A moment hierarchy for spins 3/2 on a 9-site fragment of the face-centred cubic lattice

All 9 sites have spin s = 3/2. H = Σ J Sᵢ·Sⱼ over 16 bonds:
J = 1 on 1–2, 1–3, 1–5, 2–3, 2–5, 2–6, 3–5, 3–6, 4–7, 4–8, 5–7, 5–8, 5–9, 7–8, 7–9, 8–9
It has 262,144 states and 8 site symmetries. Enclose its ground-state energy E₀.

Bounds are rounded outwards (lower ones down, upper ones up). Gaps and percentages come from the printed bounds.

Luttinger–Tisza. As a matrix, J + diag(μ) ⪰ 0 for μ = 1 on {1,9} and 2 on {2…8}. Then H + ½Σ μSᵢ² is a sum of squares, and E₀ ≥ −½Σ μ s(s+1) = −½(2×1×3.75 + 7×2×3.75) ≥ −30.000. With s² instead, unentangled states have ⟨H⟩ ≥ −18.000.

Or split H into solvable pieces and their symmetry images, and add up the minima. S(A) sums the spins on the sites A:
  0.5 S(1,2,3,5)² ≥ 0; likewise S(5,7,8,9)²
  S₄·S(7,8) ≥ −(3/2)×(3 + 1) = −6; likewise S₆·S(2,3)
Subtract the squares' s(s+1) terms, 4×3.75 = 15. So E₀ ≥ −2×6 − 15 = −27. Luttinger–Tisza's optimum would make S₄·S(7,8) ≈ −7.5, below its minimum.

From above, couple spins of sizes a and b to c (a ⊗ b → c), step by step. In a coupled state Sᵢ acts as gᵢS(A) (projection theorem), with g = 1 at first. Joining A to B adds the energy K times the product S(A)·S(B), where K = Σ J gᵢgⱼ over the bonds between them:
  Align S(1,6) to 3: g = 1/2.
  Align S(2,3) to 3: g = 1/2, inner bonds 1×2.25 = 2.25.
  Align S(4,5,9) to 9/2: g = 1/3, inner bonds 1×2.25 = 2.25.
  Align S(7,8) to 3: g = 1/2, inner bonds 1×2.25 = 2.25.
  S(4,5,9) with S(7,8), 9/2 ⊗ 3 → 3/2: product (3.75 − 24.75 − 12)/2 = −16.5, K = 6×1×(1/3)×(1/2) = 1, energy −16.5; g scales by (24.75 − 16.5)/3.75 = 11/5 and −6/5.
  S(1,6) with S(4,5,7,8,9), 3 ⊗ 3/2 → 9/2: product (24.75 − 12 − 3.75)/2 = 4.5, K = 1×(1/2)×(11/15) = 11/30, energy 1.65; g scales by (12 + 4.5)/24.75 = 2/3 and 1/3.
  S(1,4…9) with S(2,3), 9/2 ⊗ 3 → 3/2: product (3.75 − 24.75 − 12)/2 = −16.5, K = 4×1×(1/3)×(1/2) + 2×1×(11/45)×(1/2) = 41/45, energy −451/30.
So E₀ ≤ 3×2.25 − 16.5 + 1.65 − 451/30 = −347/15, with S = 3/2.

Matrix-product states of spin 3/2 keeping 10, 30 and 40 multiplets (0.8 s) certify E₀ ≤ −23.746, −23.749 and −23.749. From below, minimize ⟨H⟩ over moments that obey ⟨O†O⟩ ≥ 0 for O in a growing span of operators, and two commutator conditions that any ground state meets. Quadratics are Sᵢ·Sⱼ, Sᵢ×Sⱼ and the symmetric traceless tensors SᵢᵃSⱼᵇ (also with i = j). Gaps are relative to the best trial energy, −23.749:
  the identity and the 9 spins, which is Luttinger–Tisza with the best μ (13 moments, <0.1 s): E₀ ≥ −30.000, gap 26%
  + quadratics on the 16 bonds (100 moments, <0.1 s): E₀ ≥ −24.222, gap 2.0%
  + quadratics on 29 pairs within distance 2 (167 moments, 0.1 s): E₀ ≥ −24.057, gap 1.3%
  + quadratics on all 36 pairs (181 moments, 0.2 s): E₀ ≥ −23.998, gap 1.0%
  + ⟨[H, Sᵢ·Sⱼ×Sₖ]⟩ = 0 (181 moments, 0.1 s): E₀ ≥ −23.964, gap 0.91%
  + ⟨[O†, [H, O]]⟩ ≥ 0 (181 moments, 0.5 s): E₀ ≥ −23.948, gap 0.84%
  + Sᵢ(Sⱼ·Sₖ) and Sᵢ·Sⱼ×Sₖ on connected sites (725 moments, 1 s): E₀ ≥ −23.810, gap 0.26%
So −2.6456 ≤ E₀/9 ≤ −2.6387. Entanglement gains at least −18 + 23.749 = 5.749, and the enclosure's width, 0.061, is 1.1% of that.

The quadratics gain 6.002 in reaching −23.998. That bound falls to −24.490 (8% of the gain lost) without Sᵢ·Sⱼ, falls to −27.557 (59% of the gain lost) without Sᵢ×Sⱼ and falls to −24.005 (under 1% of the gain lost) without the tensors.

Uncertified mean ⟨Sᵢ·Sⱼ⟩ in the last relaxation (trial state in brackets), for 25 of the 36 pairs:
  distance 1: −2.64 (−2.75) on 4 pairs like 1–2, 1.24 (1.81) on 2 pairs like 1–5, 2.25 (2.25) on 2 pairs like 2–3, −2.22 (−2.41) on 4 pairs like 2–5, −2.84 (−2.81) on 4 pairs like 2–6
  distance 2: 2.09 (2.22) on 2 pairs like 1–6, −0.83 (−1.29) on 4 pairs like 1–7
  distance 3: 0.90 (1.46) on 2 pairs like 1–4
  distance 4: 1.35 (1.63) on 4–6
The pieces' gap of 14% arises as the trial state's unrounded correlations give 0.5 S(1,2,3,5)² ≈ 1.2 against 0 and S₄·S(7,8) ≈ −5.62 against −6.

With ⟨H⟩ at most the trial energy, quadratics and commutators certify that in any ground state ⟨Sᵢ·Sⱼ⟩, averaged over the 2 pairs like 2–3, is in [1.99, 2.25], out of [−3.75, 2.25]. Likewise S(S+1) ≤ 4.4, so the total spin is at most 3/2.